Sturmian bounds for Li₂H₅¹⁰⁺ as a piece of the square lattice

Nuclei 1–7, of charges 3, 1, 1, 1, 1, 1, 3, are fixed in the xy plane at (0,0), (0,1), (0,2), (1,2), (1,3), (2,3) and (3,3), in units of 0.5. An electron in ℝ³, at distances r₁, …, r₇ from them, has H = −½Δ − 3/r₁ − 1/r₂ − … − 1/r₆ − 3/r₇ in atomic units. We enclose its ground energy E.

Bounds are rounded outwards (lower ones down, upper ones up), and the ratios Mv/v up for E's lower bound and down for its upper one. Gaps and percentages of −E come from the printed bounds.

The point group C₂v makes the sites within {1,7}, {2,6} and {3,5} equivalent. The table gives the distances Rᵢⱼ, the potential of the other charges Zⱼ, and ⟨H⟩ (rounded up) in each nucleus's own 1s orbital. Distances, overlaps and matrices are shown rounded, but used unrounded.
site | to 1 | to 2 | to 3 | to 4 | to 5 | to 6 | to 7 | Σ Zⱼ/Rᵢⱼ | 1s energy
1 | 0 | 0.5 | 1 | 1.12 | 1.58 | 1.80 | 2.12 | 6.50 | −10.7
2 | 0.5 | 0 | 0.5 | 0.707 | 1.12 | 1.41 | 1.80 | 12.7 | −7.74
3 | 1 | 0.5 | 0 | 0.5 | 0.707 | 1.12 | 1.58 | 11.2 | −7.69
4 | 1.12 | 0.707 | 0.5 | 0 | 0.5 | 0.707 | 1.12 | 12.2 | −8.09
Site 1 gives E ≤ −10.7, and merging all 11 units of charge gives E ≥ −60.5.

In the inner product of −½Δ + k²/2, k/rᵢ = Σₙ Pᵢₙ/n, where Pᵢₙ projects on the n² Sturmians of shell n about site i (hydrogen orbitals, all with exponent k). So H ≥ −k²/2 exactly when K = Σ ZᵢPᵢₙ/n is at most k (Birman–Schwinger). Past shell N, replacing 1/n by 1/(N+1) raises K and gives a lower bound on E, while replacing it by 0 gives an upper bound. As Σₙ Pᵢₙ = 1, either leaves a finite matrix.

For N = 1, K ≤ 5.5 + ½Σ ZᵢPᵢ₁, and that sum's nonzero eigenvalues are those of Mᵢⱼ = S(Rᵢⱼ)Zⱼ, with the overlap S(R) = (1+kR)e^(−kR). For a positive v, the top one lies between the least and greatest (Mv)ᵢ/vᵢ (Collatz–Wielandt). At k = 7.1, S(0.5) = 0.131, S(0.707) = 0.040, S(1) = 0.0067, S(1.12) = 0.0032 and the rest are under 0.0005. Here are M, with its columns summed over equivalent sites, and a v:
M | 1,7 | 2,6 | 3,5 | 4 | v | Mv/v
1 | 3.000 | 0.131 | 0.007 | 0.003 | 1 | 3.141
2 | 0.392 | 1.000 | 0.134 | 0.040 | 1 | 1.567
3 | 0.021 | 0.134 | 1.040 | 0.131 | 1 | 1.325
4 | 0.019 | 0.079 | 0.261 | 1 | 1 | 1.361
So K ≤ 5.5 + 3.141/2 ≤ 7.1, and E ≥ −25.205.
For the upper bound, K ≥ Σ ZᵢPᵢ₁. At k = 3.5, S(0.5) = 0.478, S(0.707) = 0.292, S(1) = 0.136, S(1.12) = 0.098, S(1.41) = 0.042, S(1.58) = 0.026, S(1.80) = 0.013 and S(2.12) = 0.0050. Here are M, with its columns summed over equivalent sites, and a v:
M | 1,7 | 2,6 | 3,5 | 4 | v | Mv/v
1 | 3.015 | 0.491 | 0.162 | 0.098 | 4 | 3.513
2 | 1.474 | 1.042 | 0.576 | 0.292 | 3 | 3.585
3 | 0.485 | 0.576 | 1.292 | 0.478 | 2 | 3.604
4 | 0.589 | 0.585 | 0.956 | 1 | 2 | 4.011
So K reaches 3.513 ≥ 3.5, and E ≤ −6.125.

More shells, with k tuned, give these bounds in interval arithmetic. Only functions invariant under C₂v are needed, as the ground state is positive.
N | functions | tail 11/(N+1) | lower | upper | gap/(−E) | time
1 | 4 | 11/2 | −24.6 | −6.2 | 155% | 20 ms
2 | 15 | 11/3 | −16.7 | −8.1 | 72% | 20 ms
3 | 37 | 11/4 | −13.9 | −9.7 | 35% | 20 ms
4 | 73 | 11/5 | −12.8 | −10.7 | 18% | 20 ms
6 | 202 | 11/7 | −12.09 | −11.56 | 4.5% | 50 ms
8 | 430 | 11/9 | −11.98 | −11.76 | 1.9% | 0.1 s
12 | 1295 | 11/13 | −11.919 | −11.854 | 0.55% | 1.6 s
14 | 1988 | 11/15 | −11.910 | −11.868 | 0.35% | 4.9 s
From N = 8 to 14 the gap falls like N^−3.0. The upper bound passes site 1's −10.7 by N = 6. An uncertified Ritz calculation in 319 Gaussians gives −11.894.

A cut only misprices the weight beyond it. Here, uncertified, are the N = 14 trial state's weights ⟨Pᵢₙ⟩ in percent, the Gaussians' ⟨1/rᵢ⟩ = −∂E/∂Zᵢ, and the same derivative of the N = 2 lower bound.
site | n=1 | 2 | 3 | 4 | 5 | n>5 | ⟨1/rᵢ⟩ | at N=2
1 | 22.1 | 14.4 | 13.3 | 13.1 | 12.5 | 24.6 | 1.37 | 3.57
2 | 23.2 | 23.9 | 16.2 | 12.8 | 9.0 | 14.9 | 1.50 | 2.16
3 | 14.3 | 27.8 | 22.8 | 15.1 | 8.8 | 11.2 | 1.34 | 1.83
4 | 23.5 | 28.2 | 24.3 | 12.0 | 5.0 | 7.0 | 1.58 | 1.83
So ⟨−½Δ⟩ ≈ −11.89 + 6×1.37 + 2×1.50 + 2×1.34 + 1.58 ≈ 3.6. Cutting only some sites from 8 shells to 2 drops the lower bound from −11.98 to −13.85 for {1,7} (16% of −E), −12.47 for {3,5} (4.1%), −12.42 for {2,6} (3.7%) and −12.13 for {4} (1.3%).

Taking one nucleus away, with the others fixed, releases its repulsion less the rise in E:
removed | N | new E | repulsion lost | net energy released
1 | 9 | [−10.002, −9.909] | [19.487, 19.488] | [17.48, 17.63]
2 | 9 | [−11.00, −10.81] | [12.679, 12.680] | [11.57, 11.82]
3 | 9 | [−10.89, −10.68] | [11.206, 11.207] | [9.97, 10.23]
4 | 12 | [−10.551, −10.454] | [12.194, 12.195] | [10.73, 10.88]
Losing nucleus 1 provably releases most among these.